A moment hierarchy for spins 1 on a dodecahedron

All 20 sites have spin s = 1. H = Σ J Sᵢ·Sⱼ over 30 bonds:
J = 1 on the path 1–2–…–20, 1–8, 1–17, 2–15, 3–7, 4–14, 5–12, 6–10, 9–18, 11–19, 13–20, 16–20
It has 3.5×10⁹ states and 120 site symmetries. Enclose its ground-state energy E₀.

Bounds are rounded outwards (lower ones down, upper ones up), and μ is rounded up. Gaps and percentages come from the printed bounds.

Luttinger–Tisza. The matrix J has det(x − J) = x⁴(x + 2)⁴(x − 1)⁵(x − 3)(x² − 5)³. Its lowest eigenvalue is about −2.2361 (3-fold), so J + μ ⪰ 0 for μ = 2.237. Then H + ½Σ μSᵢ² is a sum of squares, and E₀ ≥ −½Σ μ s(s+1) = −½(20×2.237×2) ≥ −44.740. With s² instead, unentangled states have ⟨H⟩ ≥ −22.370.

Or split H into solvable pieces and their symmetry images, and add up the minima. S(A) sums the spins on the sites A:
  0.5 S₁·S(2,8,17) ≥ −0.5×1×(3 + 1) = −2 [20 images]
Pairs in several pieces get their full J: 2×0.5 = 1 on 1–2 (and pairs equivalent by symmetry). So E₀ ≥ −20×2 = −40. Luttinger–Tisza's optimum would make 0.5 S₁·S(2,8,17) ≈ −2.24, below its minimum.

Singlets on 1–17, 2–15, 3–7, 4–14, 5–6, 8–9, 10–11, 12–13, 16–20, 18–19 give E₀ ≤ −10×2 = −20.

Matrix-product states of spin 0 keeping 10, 30, 100 and 300 multiplets (41 s) certify E₀ ≤ −29.024, −29.683, −30.094 and −30.236. From below, minimize ⟨H⟩ over moments that obey ⟨O†O⟩ ≥ 0 for O in a growing span of operators, and two commutator conditions that any ground state meets. Quadratics are Sᵢ·Sⱼ, Sᵢ×Sⱼ and the symmetric traceless tensors SᵢᵃSⱼᵇ (also with i = j). Gaps are relative to the best trial energy, −30.236:
  the identity and the 20 spins, which is Luttinger–Tisza with the best μ (5 moments, <0.1 s): E₀ ≥ −44.722, gap 48%
  + quadratics on the 30 bonds (37 moments, <0.1 s): E₀ ≥ −33.461, gap 11%
  + quadratics on 90 pairs within distance 2 (127 moments, 0.2 s): E₀ ≥ −33.305, gap 10%
  + quadratics on all 190 pairs (200 moments, 0.7 s): E₀ ≥ −32.552, gap 7.7%
  + ⟨[H, Sᵢ·Sⱼ×Sₖ]⟩ = 0 (200 moments, 0.5 s): E₀ ≥ −32.515, gap 7.5%
  + ⟨[O†, [H, O]]⟩ ≥ 0 (200 moments, 1 s): E₀ ≥ −32.143, gap 6.3%
  + Sᵢ(Sⱼ·Sₖ) and Sᵢ·Sⱼ×Sₖ on connected sites (503 moments, 4 s): E₀ ≥ −31.492, gap 4.2%
So −1.5746 ≤ E₀/20 ≤ −1.5118. Entanglement gains at least −22.37 + 30.236 = 7.866, and the enclosure's width, 1.256, is 16% of that.

The quadratics gain 12.17 in reaching −32.552. That bound falls to −33.599 (9% of the gain lost) without Sᵢ·Sⱼ, falls to −39.250 (55% of the gain lost) without Sᵢ×Sⱼ and falls to −32.661 (under 1% of the gain lost) without the tensors.

Uncertified mean ⟨Sᵢ·Sⱼ⟩ in the last relaxation (trial state in brackets):
  distance 1: −1.050 (−1.008) on 30 pairs like 1–2
  distance 2: 0.300 (0.279) on 60 pairs like 1–3
  distance 3: −0.227 (−0.209) on 60 pairs like 1–4
  distance 4: 0.422 (0.359) on 30 pairs like 1–5
  distance 5: −0.554 (−0.472) on 10 pairs like 1–12
The pieces' gap of 32% arises as the trial state's unrounded correlations give 0.5 S₁·S(2,8,17) ≈ −1.51 against −2.

With ⟨H⟩ at most the trial energy, quadratics and commutators certify that in any ground state ⟨Sᵢ·Sⱼ⟩, averaged over the 60 pairs like 1–3, is in [0.17, 0.363], out of [−2, 1]. Likewise S(S+1) ≤ 14.5, so the total spin is at most 3.